Two-electron density-matrix bounds for cyanoborane (H₂BCN), (10e, 10o)

The model geometry is planar C2v, with these bond lengths in Å: B–C 1.53; C–N 1.16; each B–H 1.20. Angles: B–C–N 180°, H1–B–C 119°. H is the Coulomb Hamiltonian of 10 electrons in the 10 natural orbitals of a ¹A₁ CASSCF/cc-pVDZ solution, with 5 inner orbitals (4 a₁, 1 b₂) kept full. This finite model is defined by its integrals in double precision, and its lower bounds say nothing about the continuum.

Orbitals (C2v labels; main atomic weights; outer means beyond the valence shells):
1 (a₁): σ(C–N); N 2s 73%, C 2s 13%
2 (a₁): σ(B–C); C 2s 34%, B 2p 23%, N 2p 17%
3 (a₁): σ(C–N); N 2p 52%, C 2p 37%
4 (b₂): in-plane π(C–N); N 2p 55%, C 2p 44%
5 (b₁): π(C–N); C 2p 49%, N 2p 48%
6 (b₁): π*(C–N); N 2p 51%, C 2p 44%
7 (b₂): in-plane π*(C–N); C 2p 53%, N 2p 44%
8 (a₁): σ*(B–C, C–N); C 2s 47%, N 2p 19%, N 2s 12%
9 (a₁): σ*(B–C, C–N); C 2p 36%, B 2p 23%, B 2s 18%
10 (b₁): partly outer

The determinant Φ with occupations |2222200000⟩ lies at −118.1485 hartree. E is H's lowest singlet eigenvalue, in millihartree (mEh) from there, and −E will be called the correlation energy. How closely does each positivity condition bound E, and what does it forbid?

Energy bounds are rounded outwards (lower ones down, upper ones up). The gaps and percentages that follow come from the printed numbers, and are rounded down where marked ≥.

⟨H⟩ is linear in the one- and two-electron density matrices (the moments), so its minimum under conditions that every state obeys is a lower bound, here certified in interval arithmetic. The minimizing moments are called the optimum. With annihilators a, occupations n = a†a and their total N, ⟨B†B⟩ ≥ 0 for any linear combination B of monomials aa (D), a†a† (Q) or a†a (G). For aaa (T1) or a†aa (T2), the three-electron terms cancel in ⟨B†B + BB†⟩ ≥ 0. The moments are spin-invariant, and obey the sum rules ⟨X(N − 10)⟩ = ⟨XS_z⟩ = 0 for X = 1 or a†a. So the 10 electrons form 15 singlet and 30 triplet pairs, as do the 10 holes. The 821 distinct moments fill blocks of these sizes.
operators | A₁ | A₂ | B₁ | B₂
D, Q, spin 0 | 24 | 6 | 15 | 10
D, Q, spin 1 | 14 | 6 | 15 | 10
G, spin 0 | 38 | 12 | 30 | 20
G, spin 1 | 38 | 12 | 30 | 20
T1, spin 1/2 | 105 | 60 | 95 | 70
T1, spin 3/2 | 30 | 30 | 34 | 26
T2, spin 1/2 | 320 | 180 | 288 | 212
T2, spin 3/2 | 135 | 90 | 129 | 96

H couples Φ by V = 246 mEh to a function with occupations |2221111000⟩ that lies Δ = 1169 above it, so those two alone reach about Δ/2 − √(V² + Δ²/4) = −50. Full CI (5,072 ¹A₁ functions) gives a state Ψ with the leading weights |2222200000⟩ 0.915, |2221111000⟩ 0.019, |2222020000⟩ 0.016, |2220202000⟩ 0.014, |2212110100⟩ 0.0046, |2211201100⟩ 0.0041 and occupations 1.993, 1.983, 1.978, 1.939, 1.931, 0.071, 0.065, 0.023, 0.011, 0.007. Ψ proves E ≤ −158.214 and is numerically exact, so a lower bound's gap to that is its own slack. Among cheaper upper bounds, CISD (112 functions) gives −145.9, CISDT (554 functions) gives −147.5 and CISDTQ (1,749 functions) gives −157.86.

In the ladder, Pauli caps each spin orbital at one electron. An eigenvalue is the least value of a condition's mean square over B with coefficients of norm 1, and the last column has those below −10⁻⁵ of the next two conditions, at each optimum.
conditions | E ≥ | gap | gap over −E | seconds | eigenvalues
D | −8103 | 7944.786 | 5022% | 0.3 | Q −3.8, G −19
D+Pauli | −5714 | 5555.786 | 3512% | 0.2 | Q −1.0, G −6.1
DQ | −1369 | 1210.786 | 765% | 0.3 | G −3.6, T1 −0.50
DG | −208.7 | 50.486 | 32% | 0.3 | Q −0.057, T1 −0.058
DQG | −190.8 | 32.586 | 21% | 0.4 | T1 −0.0082, T2 −0.014
DQG+T1 | −172.61 | 14.396 | 9.1% | 1.0 | T2 −0.0042
DQG+T2 | −159.501 | 1.287 | 0.81% | 7.9 | –
DQG+T1+T2 | −159.501 | 1.287 | 0.81% | 9.8 | –

D alone lets orbital 2 [σ(B–C)] hold 3.95 electrons, and Pauli closes 30% of the D gap.

The D+Pauli optimum violates Q, for example on orbitals 3 [σ(C–N)] and 5 [π(C–N)]. For B = a†₃↑a†₅↓, B†B = (1−n₃↑)(1−n₅↓) = 1 − n₃↑ − n₅↓ + n₃↑n₅↓ has the mean 0.003 in Ψ, but −0.756 in that optimum. In all, Q closes 78% of the D+Pauli gap. Imposing this inequality alone gives E ≥ −5676, or 0.9% of the gain from Q. All of Q on these 2 orbitals gives E ≥ −5652, or 1.4% of that gain.

The DQ optimum violates G, for example on orbitals 4 [in-plane π(C–N)] and 7 [in-plane π*(C–N)]. For B = a†₄↑a₇↑, B†B = (1−n₄↑)n₇↑ = n₇↑ − n₄↑n₇↑ has the mean 0.028 in Ψ, but −1.450 in that optimum. In all, G closes 97% of the DQ gap. Imposing this inequality alone gives E ≥ −1345, or 2.0% of the gain from G. All of G on these 2 orbitals gives E ≥ −1329, or 3.4% of that gain.

The DG optimum violates Q, for example on orbitals 4 [in-plane π(C–N)], 5 [π(C–N)] and 6 [π*(C–N)]. Take B₁ = a†₆↑a†₆↓, B₂ = a†₄↑a†₄↓ and B₃ = a†₅↑a†₅↓.
rounded mean of | Ψ | DG
B₁†B₁ = (1−n₆↑)(1−n₆↓) = 1 − n₆↑ − n₆↓ + n₆↑n₆↓ | 0.950 | 0.944
B₂†B₂ = (1−n₄↑)(1−n₄↓) = 1 − n₄↑ − n₄↓ + n₄↑n₄↓ | 0.017 | 0.018
B₃†B₃ = (1−n₅↑)(1−n₅↓) = 1 − n₅↑ − n₅↓ + n₅↑n₅↓ | 0.020 | 0.017
B₁†B₂ = a₆↓a₆↑a†₄↑a†₄↓ = a†₄↑a†₄↓a₆↓a₆↑ | −0.013 | −0.027
B₁†B₃ = a₆↓a₆↑a†₅↑a†₅↓ = a†₅↑a†₅↓a₆↓a₆↑ | −0.129 | −0.144
B₂†B₃ = a₄↓a₄↑a†₅↑a†₅↓ = a†₅↑a†₅↓a₄↓a₄↑ | 0.003 | −0.016
For B = B₁ + 2B₂ + 4B₃, the last column gives ⟨B†B⟩ = 0.944 + 4×0.018 + 16×0.017 − 4×0.027 − 8×0.144 − 16×0.016 = −0.228, against 0.302 in Ψ. In all, Q closes 35% of the DG gap. Imposing this 3×3 block alone gives E ≥ −208.4, or 1.7% of the gain from Q. All of Q on these 3 orbitals gives E ≥ −208.4, or 1.7% of that gain.

The DQG optimum violates T1, for example on orbitals 4 [in-plane π(C–N)], 5 [π(C–N)], 6 [π*(C–N)], 7 [in-plane π*(C–N)] and 10 [partly outer]. Take B₁ = a₁₀↑a₇↓a₆↑ and B₂ = a₁₀↑a₅↑a₄↓ (braces are anticommutators).
rounded mean of | Ψ | DQG
{B₁†, B₁} = n₆↑n₇↓n₁₀↑ + (1−n₆↑)(1−n₇↓)(1−n₁₀↑) = 1 − n₆↑ − n₇↓ − n₁₀↑ + n₆↑n₇↓ + n₆↑n₁₀↑ + n₇↓n₁₀↑ | 0.938 | 0.935
{B₂†, B₂} = n₄↓n₅↑n₁₀↑ + (1−n₄↓)(1−n₅↑)(1−n₁₀↑) | 0.010 | 0.007
{B₁†, B₂} = [n₁₀↑ + (1−n₁₀↑)]a†₆↑a†₇↓a₅↑a₄↓ = a†₆↑a†₇↓a₅↑a₄↓ | 0.081 | 0.097
In the last column the cross term's size exceeds the Cauchy–Schwarz limit √(0.935×0.007) = 0.081. For B = B₁ − 8B₂, ⟨B†B + BB†⟩ = 0.935 + 64×0.007 − 16×0.097 = −0.169, against 0.282 in Ψ. In all, T1 closes 56% of the DQG gap. Imposing this 2×2 block alone gains next to nothing. All of T1 on these 5 orbitals gives E ≥ −190.4, or 2.2% of the gain from T1.

The DQG optimum violates T2, for example on orbitals 5 [π(C–N)], 7 [in-plane π*(C–N)] and 10 [partly outer]. Take B₁ = a†₇↓a₁₀↑a₅↓ and B₂ = a†₇↑a₁₀↑a₅↑.
rounded mean of | Ψ | DQG
{B₁†, B₁} = n₅↓(1−n₇↓)n₁₀↑ + (1−n₅↓)n₇↓(1−n₁₀↑) = n₇↓ − n₅↓n₇↓ + n₅↓n₁₀↑ − n₇↓n₁₀↑ | 0.0078 | 0.0037
{B₂†, B₂} = n₅↑(1−n₇↑)n₁₀↑ + (1−n₅↑)n₇↑(1−n₁₀↑) | 0.0067 | 0.0001
{B₁†, B₂} = −[n₁₀↑ + (1−n₁₀↑)]a†₅↓a†₇↑a₇↓a₅↑ = −a†₅↓a†₇↑a₇↓a₅↑ | −0.0030 | −0.0058
In the last column the cross term's size exceeds the Cauchy–Schwarz limit √(0.0037×0.0001) = 0.0006. For B = B₁ + B₂, ⟨B†B + BB†⟩ = 0.0037 + 0.0001 − 2×0.0058 = −0.0078, against 0.0085 in Ψ. In all, T2 closes 96% of the DQG gap. Imposing this 2×2 block alone gives E ≥ −190.6, or 0.6% of the gain from T2. All of T2 on these 3 orbitals gives E ≥ −190.5, or 1.0% of that gain.

The DQG+T1 optimum violates T2, for example on orbitals 5 [π(C–N)], 6 [π*(C–N)], 7 [in-plane π*(C–N)] and 10 [partly outer]. Take B₁ = a†₇↓a₇↑a₆↑, B₂ = a†₅↓a₆↑a₅↑ and B₃ = a†₁₀↓a₁₀↑a₆↑.
rounded mean of | Ψ | DQG+T1
{B₁†, B₁} = n₆↑n₇↑(1−n₇↓) + (1−n₆↑)(1−n₇↑)n₇↓ = n₇↓ + n₆↑n₇↑ − n₆↑n₇↓ − n₇↑n₇↓ | 0.0091 | 0.0075
{B₂†, B₂} = n₅↑(1−n₅↓)n₆↑ + (1−n₅↑)n₅↓(1−n₆↑) | 0.0046 | 0.0045
{B₃†, B₃} = n₆↑n₁₀↑(1−n₁₀↓) + (1−n₆↑)(1−n₁₀↑)n₁₀↓ | 0.0016 | 0.0010
{B₁†, B₂} = −[n₆↑ + (1−n₆↑)]a†₅↓a†₇↑a₇↓a₅↑ = −a†₅↓a†₇↑a₇↓a₅↑ | −0.0030 | −0.0051
{B₁†, B₃} = [n₆↑ + (1−n₆↑)]a†₇↑a†₁₀↓a₁₀↑a₇↓ = a†₇↑a†₁₀↓a₁₀↑a₇↓ | 0.0000 | 0.0007
{B₂†, B₃} = −[n₆↑ + (1−n₆↑)]a†₅↑a†₁₀↓a₁₀↑a₅↓ = −a†₅↑a†₁₀↓a₁₀↑a₅↓ | 0.0011 | 0.0016
For B = B₁ + B₂ − B₃, the last column gives ⟨B†B + BB†⟩ = 0.0075 + 0.0045 + 0.0010 − 2×0.0051 − 2×0.0007 − 2×0.0016 = −0.0018, against 0.0071 in Ψ. In all, T2 closes 91% of the DQG+T1 gap. Imposing this 3×3 block alone gives E ≥ −172.55, or 0.5% of the gain from T2. All of T2 on these 4 orbitals gives E ≥ −172.53, or 0.6% of that gain.

The optima's moments, here and above, are uncertified. In this selection, n with no arrow counts both spins, and S is an orbital's spin.
rounded mean of | Ψ | DQG+T1+T2 | DQG+T1 | DQG | DQ
n₁ | 1.993 | 1.993 | 1.990 | 1.985 | 1.015
n₂ | 1.983 | 1.982 | 1.977 | 1.972 | 1.010
n₃ | 1.978 | 1.977 | 1.973 | 1.974 | 1.014
n₄ | 1.939 | 1.937 | 1.931 | 1.927 | 1.017
n₅ | 1.931 | 1.929 | 1.925 | 1.919 | 1.015
n₆ | 0.071 | 0.073 | 0.082 | 0.086 | 0.994
n₇ | 0.065 | 0.067 | 0.073 | 0.075 | 0.988
n₈ | 0.023 | 0.023 | 0.027 | 0.029 | 0.987
n₉ | 0.011 | 0.011 | 0.012 | 0.017 | 0.984
n₁₀ | 0.007 | 0.007 | 0.010 | 0.016 | 0.977
a†₆↑a†₆↓a₅↓a₅↑ | −0.129 | −0.130 | −0.134 | −0.135 | −0.914
a†₇↑a†₇↓a₄↓a₄↑ | −0.122 | −0.124 | −0.126 | −0.121 | −0.968
a†₈↑a†₈↓a₃↓a₃↑ | −0.038 | −0.039 | −0.047 | −0.055 | −0.122
S₄·S₇ | −0.016 | −0.015 | −0.018 | −0.018 | 1.456
S₅·S₆ | −0.016 | −0.015 | −0.016 | −0.015 | 0.618

So −159.501 ≤ E ≤ −158.214. CISD provably holds at least 145.9/190.8 ≥ 76.4% of the correlation energy by DQG, and 145.9/159.501 ≥ 91.4% by DQG+T1+T2.